Pairing of 15 active spin-½ atoms in shells of a circular trap: quasi-spin bounds

Above three frozen levels, the model keeps six levels at ε = 0, 1, 2, 3, 4, 5 (in model units), with room for 4, 5, 6, 7, 8, 9 time-reversed pairs. Of the 15 spin-½ atoms, one in level 3 stays unpaired (seniority 1), and its fixed energy 2 is left out. With p_j pairs in level j, and S₊ = Σ S_j₊ creating a pair in any state,
H = 2 p₂ + 4 p₃ + 6 p₄ + 8 p₅ + 10 p₆ − G S₊S₋, G = 0.2.
Bound the lowest energy E in this sector.

Bounds are rounded outwards (lower ones down, upper ones up), and the terms that go into them to the safe side. Gaps come from the printed numbers, unless stated otherwise.

Blocking leaves Ω = 4, 5, 5, 7, 8, 9 places for 7 pairs. The levels are quasi-spins 2, 5/2, 5/2, 7/2, 4, 9/2, with S_j₊S_j₋ = p_j(Ω_j − p_j + 1). The Fermi sea p = (4, 3, 0, 0, 0, 0) gives E ≤ 6 − 0.2·(4·1 + 3·3) = 3.4. The total quasi-spin is ≤ 19, so its Casimir gives S₊S₋ ≤ 7·32 = 224 and E ≥ 6 − 0.2·224 = −38.8. The state φ that attains 224 fills each level to 7/38, and has energy (7/38)·226 − 44.8 ≤ −3.16.

Schur complement. The state φ draws 7 of 38 places without replacement, so its energy variance is (7·31/37)·[1764/38 − (226/38)²] ≤ 64.806. Orthogonal to φ the quasi-spin is ≤ 18, so S₊S₋ ≤ 6·31 and H ≥ 6 − 0.2·186 = −31.2. With φ's energy rounded down, the lower root of (−3.169 − E)(−31.2 − E) = 64.806 gives E ≥ −33.35.

Cauchy–Schwarz. With weights w = 0.17, 0.17, 0.15, 0.18, 0.17, 0.16 of sum 1, S₊S₋ ≤ Σ S_j₊S_j₋/w_j, so H ≥ Σ f_j(p_j) with convex f_j:
f₁ = −(0.2/0.17) p(5 − p), increments −4.71, −2.35, 0, 2.35
f₂ = 2 p − (0.2/0.17) p(6 − p), increments −3.88, −1.53, 0.82, 3.18, 5.53
f₃ = 4 p − (0.2/0.15) p(6 − p), increments −2.67, 0, 2.67, 5.33, 8.00
f₄ = 6 p − (0.2/0.18) p(8 − p), increments −1.78, 0.44, 2.67, 4.89, 7.11, 9.33, 11.56
f₅ = 8 p − (0.2/0.17) p(9 − p), increments −1.41, 0.94, 3.29, 5.65, 8.00, 10.35, 12.71, 15.06
f₆ = 10 p − (0.2/0.16) p(10 − p), increments −1.25, 1.25, 3.75, 6.25, …, 18.75
The 7 smallest increments end at −1.41 (next: −1.25) and give p = (2, 2, 1, 1, 1, 0), so E ≥ −7.059 − 5.412 − 2.667 − 1.778 − 1.412 + 0 ≥ −18.33.

Two-level pieces. Write H as a sum of five pieces, each with one step of the spectrum and a share of G, so that E is at least the sum of their minima. With q pairs above level k, a piece is tridiagonal in q, for two quasi-spins that Perron–Frobenius makes maximal.
k | piece | quasi-spins | q | lowest ≥
1 | 2 q − 0.046 S₊S₋ | 2, 17 | 3 to 7 | 0.186
2 | 2 q − 0.058 S₊S₋ | 9/2, 29/2 | 0 to 7 | −4.788
3 | 2 q − 0.052 S₊S₋ | 7, 12 | 0 to 7 | −5.759
4 | 2 q − 0.036 S₊S₋ | 21/2, 17/2 | 0 to 7 | −4.988
5 | 2 q − 0.008 S₊S₋ | 29/2, 9/2 | 0 to 7 | −1.333
Piece 1 has diagonal (1.4, 2.02, 2.824, 3.812, 4.984) and off-diagonal −0.046·(√496, 30, √1044, 28). Shifted by −0.186, its pivots are 1.21, 0.969, 0.674, 0.347, 0.012 > 0.
Piece 2 has diagonal (−1.218, −1.074, −0.698, −0.09, 0.75, 1.822, 3.126, 4.662) and off-diagonal −0.058·(√609, √1344, 45, √2496, √2625, 48, √1449). Shifted by 4.788, its pivots are 3.57, 3.14, 2.65, 2.13, 1.59, 1.06, 0.611, 1.5 > 0.
Piece 3 has diagonal (−2.912, −2.056, −0.992, 0.28, 1.76, 3.448, 5.344, 7.448) and off-diagonal −0.052·(√1344, √2484, √3300, √3696, 60, √2964, 42). Shifted by 5.759, its pivots are 2.85, 2.43, 2.00, 1.58, 1.17, 0.913, 2.33, 11 > 0.
Summing all five, E ≥ −16.69.

Barta. No off-diagonal element of H is positive, so E is at least the least local energy Hψ/ψ of any ψ > 0. With the amplitude Π x_j^p_j on each placement of the 7 pairs, Hψ/ψ = Σ 2ε_j p_j − G[7 + (Σ p_j/x_j)(Σ (Ω_j − p_j) x_j)]. For x = 1, 0.6785, 0.4737, 0.3721, 0.3058, 0.2595, the five lowest of the 759 fillings p and the highest are
(0, 0, 0, 7, 0, 0): 42 − 0.2·(7 + 18.813·14.5429) ≥ −14.12
(4, 3, 0, 0, 0, 0): 6 − 0.2·(7 + 8.422·11.1121) ≥ −14.12
(0, 0, 5, 2, 0, 0): 32 − 0.2·(7 + 15.931·14.0349) ≥ −14.12
(0, 0, 0, 0, 0, 7): 70 − 0.2·(7 + 26.975·15.3311) ≥ −14.12
(0, 0, 0, 0, 7, 0): 56 − 0.2·(7 + 22.891·15.007) ≥ −14.11
(3, 0, 0, 0, 0, 4): 40 − 0.2·(7 + 18.415·13.1096) ≥ −9.69
So E ≥ −14.12.

The projected BCS state (S₁₊ + 0.69 S₂₊ + 0.49 S₃₊ + 0.37 S₄₊ + 0.29 S₅₊ + 0.24 S₆₊)⁷|blocked⟩/7! has a squared norm of about 446, the t⁷ coefficient of (1 + t)⁴ (1 + 0.4761 t)⁵ (1 + 0.2401 t)⁵ (1 + 0.1369 t)⁷ (1 + 0.0841 t)⁸ (1 + 0.0576 t)⁹. It has ⟨p⟩ ≈ 2.15, 1.74, 1.04, 0.896, 0.656, 0.516 and, from unrounded values, Σ 2ε_j⟨p_j⟩ ≤ 23.4141 and ⟨S₊S₋⟩ ≥ 178.0736, so E ≤ 23.4141 − 0.2·178.0736 ≤ −12.200. Barta's least and greatest local energies Hψ/ψ for a converged ψ > 0 (759 components, 40 ms) give −12.212 ≤ E ≤ −12.211, with ⟨p⟩ ≈ 2.16, 1.73, 1.03, 0.891, 0.669, 0.524. That upper bound is a gain of 15.611 on the sea, of which this projected state misses 0.070%.

The column G = 0.2 gives the gap from each lower bound above to −12.211, as a share of that gain. The other two use their own gains, and retuned, unrounded bounds.
method | G = 0.05 | G = 0.2 | G = 0.8 | time
Casimir | 2763% | 170% | 25% | <1 ms
Schur | 2742% | 135% | 6.6% | <1 ms
Cauchy–Schwarz | 225% | 39% | 19% | 50 ms
two-level pieces | 425% | 29% | 1.1% | 90 ms
Barta | 213% | 12% | 0.32% | 50 ms